Free energy of the Ising model with three-spin terms on the triangular lattice

The infinite triangular lattice has a site at each integer (x,y). Bonds join sites that differ by (1,0), (0,1) or (1,−1). Each site has a spin + or −, and δᵢⱼ is 1 for equal spins and 0 otherwise. Likewise uᵢ = 1 marks a + spin, and tᵢⱼₖ = 1 three spins whose product is +. The Boltzmann weight has a factor (3/4)^δᵢⱼ for each bond and (5/3)^(tᵢⱼₖ) for each triangle of bonds. Z sums these weights on a box of N sites with free boundaries. Bound p = lim (ln Z)/N, which is −βf per site.

Bounds are rounded outwards (lower ones down, upper ones up). Gaps and percentages come from the printed numbers.

Label sublattices by x − y mod 3, and give the states +, − independent probabilities (1/14, 13/14) on sublattice 0 and sublattice 1; (36/37, 1/37) on sublattice 2. By Gibbs–Bogoliubov, p is at least any state's entropy plus its mean log weight, here 0.21296 + 1.05654 ln(3/4) + 1.69498 ln(5/3), so p ≥ 0.7748.

Order the sites by y, then x, and write the weight as a product of one factor W per site, which depends on that site and on a few earlier ones, its shield. Summing over the last site turns its W into a number R(shield), and so on backwards, so each site multiplies Z by between min R and max R. Moving a positive factor from some sites in one W to their translates in another leaves p unchanged, and can make R more even. Site 0 is the origin, and its shield is the first k of 1, 2, … = (−1,0), (1,−1), (0,−1), (2,−1), (3,−1), (−2,0), (4,−1), (−3,0), (5,−1), (−4,0), (6,−1), (−5,0).

With nothing moved, only the sites that interact with site 0 matter.
W = (3/4)^(δ₀₁ + δ₀₂ + δ₀₃) · (5/3)^(t₀₁₃ + t₀₂₃), so R(+++) = 75/64 + 1 = 139/64, R(++−) = 9/16 + 25/12 = 127/48, R(−−+) = 3/4 + 25/16 = 37/16, R(−−−) = 25/9 + 27/64 = 1843/576, and otherwise R = 35/16.
Hence 139/64 ≤ e^p ≤ 1843/576, and 0.775 ≤ p ≤ 1.164.

At k = 3, move factors from 1,3 to 0,2; 2,3 to 0,1 and 3 to 0.
W = (3/4)^(δ₀₁ + δ₀₂ + δ₀₃) · (5/3)^(t₀₁₃ + t₀₂₃) · (14/13)^(−u₀ + u₃ + δ₀₁ + δ₀₂ − δ₁₃ − δ₂₃), so R(+++) = 1.17188 + 0.92857 ≈ 2.100, R(++−) = 0.606 + 2.083 = 2.689, R(+−+) = R(−++) = 0.938 + 1.346 = 2.284, R(+−−) = R(−+−) = 1.1607 + 0.9375 ≈ 2.098, R(−−+) = 0.750 + 1.952 = 2.702, R(−−−) = 2.224 + 0.422 = 2.646.
Hence, rounding outwards, 2.098 ≤ e^p ≤ 2.702, and 0.740 ≤ p ≤ 0.994.

At k = 4, move factors from 1,2 to 0,4; 1 to 0; 2 to 0; 3 to 0 and 1,2,3 to 0,4,2.
W = (3/4)^(δ₀₁ + δ₀₂ + δ₀₃) · (5/3)^(t₀₁₃ + t₀₂₃) · (11/10)^(−t₀₂₄ + t₁₂₃ + δ₀₄ − δ₁₂) · (18/19)^(u₀ − u₁) · (17/18)^(u₀ − u₂) · (8/9)^(u₀ − u₃), so R(++++) = R(+++−) = 2.429, R(++−+) = R(++−−) = 0.4545 + 2.1168 ≈ 2.571, R(+−++) = 2.323, R(+−+−) = 2.438, R(+−−+) = 2.259, R(+−−−) = 1.0494 + 1.1974 ≈ 2.247, R(−+++) = R(−++−) = 2.377, R(−+−+) = R(−+−−) = 2.250, R(−−++) = 2.336, R(−−+−) = 2.544, R(−−−+) = 2.558, R(−−−−) = 2.248.
Hence, rounding outwards, 2.246 ≤ e^p ≤ 2.572, and 0.809 ≤ p ≤ 0.945.

Next, arbitrary moved factors are optimized for each side separately, the lower one by a local search. The upper bound is then the Markov entropy decomposition, which replaces the entropy per site by that of a site given its shield. Gaps are relative to Δ = p − 0.7724, the gain over uniformly random states, which is 0.103 at the midpoint of the best bounds.
k | shield states | p ≥ | p ≤ | gap/Δ | time
3 | 8 | 0.794 | 0.958 | 159% | 0.07 s
4 | 16 | 0.845 | 0.912 | 65% | 0.07 s
5 | 32 | 0.845 | 0.911 | 64% | 0.08 s
6 | 64 | 0.865 | 0.886 | 20% | 0.1 s
8 | 256 | 0.8719 | 0.8795 | 7.4% | 0.1 s
10 | 1,024 | 0.8741 | 0.8768 | 2.6% | 0.8 s
12 | 4,096 | 0.87488 | 0.87585 | 0.94% | 12 s

Adding (−2,0) at k = 6 divides the gap by 3.1, while adding (3,−1) at k = 5 removes 1.5% of it. At k = 8, the upper bound is 1.164 with nothing moved, 0.9646 with one-site factors, 0.9304 with pairs, 0.8916 with triples, 0.8804 with four-site factors and 0.8795 with all.

The local distribution that attains the k = 12 upper bound has, uncertified, ⟨δᵢⱼ⟩ = 0.424 and ⟨tᵢⱼₖ⟩ = 0.661, against 0.352 and 0.847 in the product state. With the weight (5/3)^(tᵢⱼₖ) changed to w^(tᵢⱼₖ), w = 100/63 gives p ≤ 0.81233 and w = 7/4 gives p ≤ 0.94150. As p is convex in ln w, with slope 2⟨tᵢⱼₖ⟩, chords to p ≥ 0.87488 prove 0.641 ≤ ⟨tᵢⱼₖ⟩ ≤ 0.683, averaged over triangles.